Bounds on the addition energy of a 12-site piece of the triangular lattice in the Hubbard model

The sites, with one orbital each, lie on a triangular grid:

 1       2
   3   4   5   6   7
 8       9      10
  11  12

The 15 nearest-neighbour bonds are 3–4–5–6–7, 11–12, 1–3, 2–4, 2–5, 3–8, 4–9, 5–9, 6–10, 7–10, 8–11 and 9–12. The Hamiltonian is H = −t Σ hᵢⱼ + U Σ nᵢ↑nᵢ↓, where hᵢⱼ = Σσ (c†ᵢσ cⱼσ + h.c.) hops along a bond. Here t = 1 and U = 8, so energies are in units of t.

E(N) is the lowest energy of this finite lattice model with N electrons and any spin. We bound Δ = E(12) + E(10) − 2E(11).

Bounds are rounded outwards (lower ones down, upper ones up). Differences and percentages come from the printed numbers.

The one-electron levels are −2.956, −2.045, −1.596, −1.280, −0.354, 0.288, 0.380, 1, 1.149, 1.282, 1.924 and 2.208, so 11 free electrons leave an open shell, with one in the orbital at 0.288. Site by site, the frontier orbital is (0.60, 0.44, −0.17, −0.26, 0.13, 0.11, −0.08, −0.29, −0.32, −0.08, 0.26, 0.22) at 0.288.

energy | N = 10 | N = 11 | N = 12 | second difference
free electrons | −16.462 | −16.174 | −15.886 | 0.000
least interaction energy | 0 | 0 | 0 | 0
best determinant found (upper bounds) | −6.132 | −4.901 | −3.196 | 0.474
Lanczos vector (upper bounds) | −8.375 | −6.533 | −4.219 | 0.472

The Lanczos vectors have spins 0, 1/2 and 0. To prove Δ > 0, lower bounds on E(10) and E(12) must add up to more than 2×(−6.533) = −13.066. For each N we minimize ⟨H⟩ over moments for which ⟨A†B⟩ is a positive semidefinite matrix and ⟨A†(Σnᵢ − N)⟩ = 0, averaging over the symmetry (7↔10), and verify the dual solution in interval arithmetic. For N = 11 every multiplet has a member with total Sᶻ = ½, so that is fixed too. Rung 0 draws A and B from 1, cᵢσ, nᵢ, nᵢ↑nᵢ↓, cᵢ↑cᵢ↓ and the spins Sᵢ, and each later rung adds a family, all together with adjoints, spin-rotated images and i ↔ j.

rung | added | most moments | seconds | E(10) ≥ | E(11) ≥ | E(12) ≥ | Δ ≥ | Δ ≤
0 | – | 758 | 0.5 | −16.462 | −16.102 | −15.515 | −18.911 | 19.610
1 | nᵢ↓cᵢ↑ on the 12 sites | 1092 | 0.9 | −10.102 | −8.405 | −6.086 | −3.122 | 4.216
2 | Sᶻᵢcⱼ↑ + S⁻ᵢcⱼ↓ on the 15 bonds | 2757 | 8.2 | −9.095 | −7.347 | −4.843 | −0.872 | 2.100
3 | Sᵢ×Sⱼ on the 15 bonds | 3028 | 11 | −9.074 | −7.301 | −4.692 | −0.700 | 2.008

No rung decides the sign of Δ, which the trial states put at 0.472. The last brackets on the three energies are 0.699, 0.768 and 0.473 wide, which makes that on Δ 2.708 wide, or 574% of the trial states' |Δ|.

Rung 2 gives these bounds when it is told less about the sector.

rung 2 with | E(10) ≥ | E(11) ≥ | E(12) ≥ | Δ ≥ | Δ ≤
no condition on Sᶻ | −9.095 | −7.380 | −4.843 | −0.872 | 2.166
only ⟨Σnᵢ⟩ = N | −9.095 | −7.380 | −4.843 | −0.872 | 2.166

These are some of the last rung's uncertified moments, with the symmetry-averaged trial states' in brackets.

moment | N = 10 | N = 11 | N = 12
⟨n₁⟩ | 0.950 (0.968) | 0.974 (0.989) | 1.001 (1.000)
⟨n₂⟩ | 0.889 (0.851) | 0.935 (0.900) | 0.995 (0.990)
⟨n₃⟩ | 0.872 (0.920) | 0.926 (0.967) | 1.002 (1.001)
⟨n₄⟩ | 0.757 (0.695) | 0.852 (0.828) | 0.999 (0.999)
⟨n₅⟩ | 0.761 (0.731) | 0.839 (0.779) | 1.004 (1.017)
⟨n₆⟩ | 0.719 (0.669) | 0.871 (0.853) | 1.006 (1.019)
⟨n₇⟩ | 0.736 (0.685) | 0.917 (0.902) | 0.996 (0.991)
Σ⟨nᵢ↑nᵢ↓⟩ | 0.331 (0.363) | 0.392 (0.409) | 0.523 (0.473)

Around other electron numbers, rung 2 gives:

N | E(N) ≥ | E(N) ≤ | Δ ≥ | trial Δ | Δ ≤
7 | −11.161 | −10.753 | – | – | –
8 | −11.048 | −10.581 | −0.290 | 0.728 | 1.662
9 | −10.291 | −9.681 | −0.781 | 0.406 | 1.626
10 | −9.095 | −8.375 | −0.888 | 0.536 | 1.976
11 | −7.347 | −6.533 | −0.872 | 0.472 | 2.100
12 | −4.843 | −4.219 | 2.031 | 3.840 | 5.088
13 | 0.940 | 1.935 | −1.120 | 0.535 | 2.525
14 | 7.593 | 8.624 | −1.581 | 0.140 | 2.202
15 | 14.727 | 15.453 | – | – | –